An entropy bound for a polygonal well

(a) A particle in the plane has H = −∇² + N² (ħ²/2m = 1), where N = max[|−2x|, |−x − y|, |x − y|]. Enclose its lowest energy E₀.
(b) As in (a), with N = max[|y − x|, |−4x − y|].
(c) As in (a), with N = max[|y − x|, |−6x − y|].

Bounds are rounded outwards (lower ones down, upper ones up). Percentage gaps come from the rounded numbers as printed.

(a) Cut the polygon N ≤ 1 into triangles from the origin, which come in opposite pairs. Half of the polygon's sides are
  −2x = 1 from (−1/2, 1/2) to (−1/2, −1/2): area 1/4, |∇N|² = 4
  −x − y = 1 from (−1/2, −1/2) to (0, −1): area 1/4, |∇N|² = 2
  x − y = 1 from (0, −1) to (1/2, −1/2): area 1/4, |∇N|² = 2
So its area is A = 2(1/4 + 1/4 + 1/4) = 3/2, and |∇N|² has the mean μ = 2(1 + 1/2 + 1/2)/(3/2) = 8/3.

The logarithmic Sobolev inequality and Gibbs's principle give βE₀ ≥ 2 + ln(πβ/Z) for every β > 0, where Z = ∫exp(−βN²) = A/β. The best β makes the right side 2. The logarithmic Sobolev bound is E₀ ≥ 2√(π/A) = 2√(2π/3) = 2√6·√π/3 > 2.89.

A maximum exceeds an average, so N² ≥ (2/3)(−2x)² + (1/6)(−x − y)² + (1/6)(x − y)² = 3x² + y²/3. With that oscillator's matrix M, E₀ ≥ √(tr M + 2√det M) = √(10/3 + 2√1) = 4√3/3 > 2.30, which is worse.

The state exp(−aN²/2) has the energy μa + 1/a. The best width of the trial state gives E₀ ≤ 2√μ = 2√(8/3) = 4√6/3 < 3.27.

So 2.89 ≤ E₀ ≤ 3.27, a gap of 12% of the upper bound. A grid gives about 3.02 (uncertified).

(b) Half of the polygon's sides are
  y − x = 1 from (0, 1) to (−2/5, 3/5): area 1/5, |∇N|² = 2
  −4x − y = 1 from (−2/5, 3/5) to (0, −1): area 1/5, |∇N|² = 17
So its area is A = 2(1/5 + 1/5) = 4/5, and |∇N|² has the mean μ = 2(2/5 + 17/5)/(4/5) = 19/2.

The logarithmic Sobolev bound is E₀ ≥ 2√(π/A) = 2√(5π/4) = √5·√π > 3.96.

A maximum exceeds an average, so N² ≥ (1/8)(y − x)² + (7/8)(−4x − y)² = 113x²/8 + 27xy/4 + y². With that oscillator's matrix M, E₀ ≥ √(tr M + 2√det M) = √(121/8 + 2√(175/64)) = √(121/8 + 5√7/4) > 4.29, which is better.

The best width of the trial state gives E₀ ≤ 2√μ = 2√(19/2) = √38 < 6.17.

So 4.29 ≤ E₀ ≤ 6.17, a gap of 30% of the upper bound. A grid gives about 4.95 (uncertified).

(c) Half of the polygon's sides are
  y − x = 1 from (0, 1) to (−2/7, 5/7): area 1/7, |∇N|² = 2
  −6x − y = 1 from (−2/7, 5/7) to (0, −1): area 1/7, |∇N|² = 37
So its area is A = 2(1/7 + 1/7) = 4/7, and |∇N|² has the mean μ = 2(2/7 + 37/7)/(4/7) = 39/2.

The logarithmic Sobolev bound is E₀ ≥ 2√(π/A) = 2√(7π/4) = √7·√π > 4.68.

A maximum exceeds an average, so N² ≥ (1/20)(y − x)² + (19/20)(−6x − y)² = 137x²/4 + 113xy/10 + y². With that oscillator's matrix M, E₀ ≥ √(tr M + 2√det M) = √(141/4 + 2√(931/400)) > 6.18, which is better.

The best width of the trial state gives E₀ ≤ 2√μ = 2√(39/2) = √78 < 8.84.

So 6.18 ≤ E₀ ≤ 8.84, a gap of 30% of the upper bound. A grid gives about 6.81 (uncertified).